Ground-state bootstrap of a ring of double wells

On the whole of ℝ⁴, with ħ = 1, H = ½(p_x² + p_y² + p_z² + p_w²) + V and
  V = −(x² + y² + z² + w²) + 0.25(x⁴ + y⁴ + z⁴ + w⁴) + 2(z² − w²)² + 2(x²w² + x²y² + y²z²).
Bound the ground energy E₀ on both sides.

Bounds, including derived ones, are rounded outwards (lower ones down, upper ones up). Widths, growth factors and percentages come from the printed numbers.

Expanded, V = 0.25x⁴ + 2x²y² + 2x²w² + 0.25y⁴ + 2y²z² + 2.25z⁴ − 4z²w² + 2.25w⁴ − x² − y² − z² − w². The ground state is invariant under w → −w, z → −z, y → −y, x → −x and (x, y, z, w) → (y, x, w, z). The partial derivatives of V are
  V_x = x³ + 4xy² + 4xw² − 2x
  V_y = 4x²y + y³ + 4yz² − 2y
  V_z = 4y²z + 9z³ − 8zw² − 2z
  V_w = 4x²w − 8z²w + 9w³ − 2w
Stationarity, ⟨[H, O]⟩ = 0, gives
  O = xp_x: ⟨p_x²⟩ = ⟨x⁴⟩ + 4⟨x²y²⟩ + 4⟨x²w²⟩ − 2⟨x²⟩
  O = zp_z: ⟨p_z²⟩ = 4⟨y²z²⟩ + 9⟨z⁴⟩ − 8⟨z²w²⟩ − 2⟨z²⟩
So E₀ = ⟨ε⟩, with ε = 0.75x⁴ + 6x²y² + 6x²w² + 0.75y⁴ + 6y²z² + 6.75z⁴ − 12z²w² + 6.75w⁴ − 2x² − 2y² − 2z² − 2w².

Every state has ⟨O†O⟩ ≥ 0, and the ground state also has ⟨O†[H, O]⟩ ≥ 0, as O cannot lower its energy. For O = ∂_x + W, with a polynomial W, these are ⟨P⟩ ≥ 0 and ⟨N⟩ ≥ 0, where
  P = xV_x + W² − W_x, N = ½V_xx − 2WV_x + 0.5|∇W|², and likewise in the other variables.

From below:
  O = ∂_x + x: P₁ = x⁴ + 4x²y² + 4x²w² − x² − 1
  O = ∂_y + y: P₂ = 4x²y² + y⁴ + 4y²z² − y² − 1
  O = ∂_z + 0.4z: P₃ = 4y²z² + 9z⁴ − 8z²w² − 1.84z² − 0.4
  O = ∂_w + 0.4w: P₄ = 4x²w² − 8z²w² + 9w⁴ − 1.84w² − 0.4
  ε − 0.5P₁ − 0.5P₂ − 0.5P₃ − 0.5P₄ = 0.25x⁴ + 2x²y² + 2x²w² + 0.25y⁴ + 2y²z² + 2.25z⁴ − 4z²w² + 2.25w⁴ − 1.5x² − 1.5y² − 1.08z² − 1.08w² + 1.4
This equals −1.1 + 1.56x²y² + 1.32y²z² + 1.32x²w² + vᵀGv, where the positive pivots of G's Gaussian elimination show that it is a sum of squares:
  v = (w², z², y², x², 1), G = [2.25, −2, 0, 0.34, −0.54; −2, 2.25, 0.34, 0, −0.54; 0, 0.34, 0.25, 0.22, −0.75; 0.34, 0, 0.22, 0.25, −0.75; −0.54, −0.54, −0.75, −0.75, 2.5], pivots ≈ 2.3, 0.47, 0.0052, 0.0041, 0.10
Hence E₀ ≥ −1.1.

From above:
  O = ∂_x + 3.3x: N₅ = −6.6x⁴ − 26.4x²y² − 26.4x²w² + 14.7x² + 2y² + 2w² + 4.445
  O = ∂_y + 3.3y: N₆ = −26.4x²y² − 6.6y⁴ − 26.4y²z² + 2x² + 14.7y² + 2z² + 4.445
  O = ∂_z + 7.6z: N₇ = −60.8y²z² − 136.8z⁴ + 121.6z²w² + 2y² + 43.9z² − 4w² + 27.88
  O = ∂_w + 7.6w: N₈ = −60.8x²w² + 121.6z²w² − 136.8w⁴ + 2x² − 4z² + 43.9w² + 27.88
  −ε − 0.12N₅ − 0.12N₆ − 0.053N₇ − 0.053N₈ = 0.042x⁴ + 0.336x²y² + 0.3904x²w² + 0.042y⁴ + 0.3904y²z² + 0.5004z⁴ − 0.8896z²w² + 0.5004w⁴ − 0.11x² − 0.11y² − 0.3547z² − 0.3547w² − 4.02208
This equals −5.3 + 0.34x²y² + 0.36y²z² + 0.36x²w² + vᵀGv:
  v = (w², z², y², x², 1), G = [0.5004, −0.4448, 0, 0.0152, −0.17735; −0.4448, 0.5004, 0.0152, 0, −0.17735; 0, 0.0152, 0.042, −0.002, −0.055; 0.0152, 0, −0.002, 0.042, −0.055; −0.17735, −0.17735, −0.055, −0.055, 1.27792], pivots ≈ 0.50, 0.11, 0.040, 0.039, 0.14
Hence E₀ ≤ 5.3.

Give weight 1 to x, y, z and w and weight 2 to each momentum. Both conditions, for all O up to a total weight, and stationarity, for products of two such O, form a semidefinite program in the moments. Its least and greatest ⟨H⟩ bound E₀, and its duals are checked exactly. The width between the bounds is relative to the zero-point energy, E₀ − min V ≈ 3.69.

constraints | free moments | lower | upper | width | seconds
⟨V⟩ with position moments only | 8 | −2.0001 | none | — | 0.05
weight 2, without ⟨O†[H, O]⟩ ≥ 0 | 8 | −0.95 | none | — | 0.09
weight 2 (19 operators) | 8 | −0.95 | 5.00 | 1.6 | 0.1
weight 3 (55 operators) | 22 | 1.635 | 2.40 | 0.21 | 0.5
weight 4 (140 operators) | 51 | 1.6826 | 1.726 | 0.012 | 2
weight 5 (316 operators) | 109 | 1.685076 | 1.68581 | 2.0×10⁻⁴ | 8
weight 6 (660 operators) | 216 | 1.6851338 | 1.6851477 | 3.8×10⁻⁶ | 88

Trial states give E₀ ≤ 1.80 (Hartree product) and E₀ ≤ 1.6851401 (15 oscillator states a variable). The bootstrap's upper bound passes the first at weight 4.

With constraints left out at weight 4, each bound's distance from the opposite end of the best interval, [1.6851338, 1.6851401], grows by the factor in brackets:

restriction | lower | upper
momenta appear in no product | 1.617 (×27) | 4.79 (×76)
no product of two momenta | 1.673 (×4.8) | 1.761 (×1.9)
⟨O†[H, O]⟩ ≥ 0 only to weight 3, stationarity kept | 1.635 (×20) | 2.40 (×17)
no O of weight 4 acts on x or y | 1.646 (×15) | 2.20 (×13)
no O of weight 4 acts on z or w | 1.652 (×13) | 2.27 (×14)

The same constraints bound other means. The further columns are uncertified.

mean of | certified at weight 4 | a loose optimum at weight 2, without ⟨O†[H, O]⟩ ≥ 0 | Hartree product state
x² | [0.417, 0.432] | 0.5208 | 0.39
z² | [0.284, 0.302] | 1.41 | 0.27
x²y² | [0.1335, 0.1397] | 0 within 10⁻⁴ | 0.15
z²w² | [0.104, 0.126] | 2.91 | 0.073
y²w² | [0.1175, 0.1265] | 0.12 | 0.10
x⁴ | [0.503, 0.544] | 1.522 | 0.41
p_x² | [0.633, 0.649] | 0.48 | 0.66

The loose optimum has ⟨x⁴⟩/⟨x²⟩² = 5.61, while the true ratio is in [2.69, 3.13]. The covariance of x² and y² is in [−0.054, −0.034], so they are anticorrelated. A Gaussian with variances 0.39, 0.39, 0.24 and 0.24 gives E₀ ≤ 1.877, above the best upper bound by 5.2% of the zero-point energy.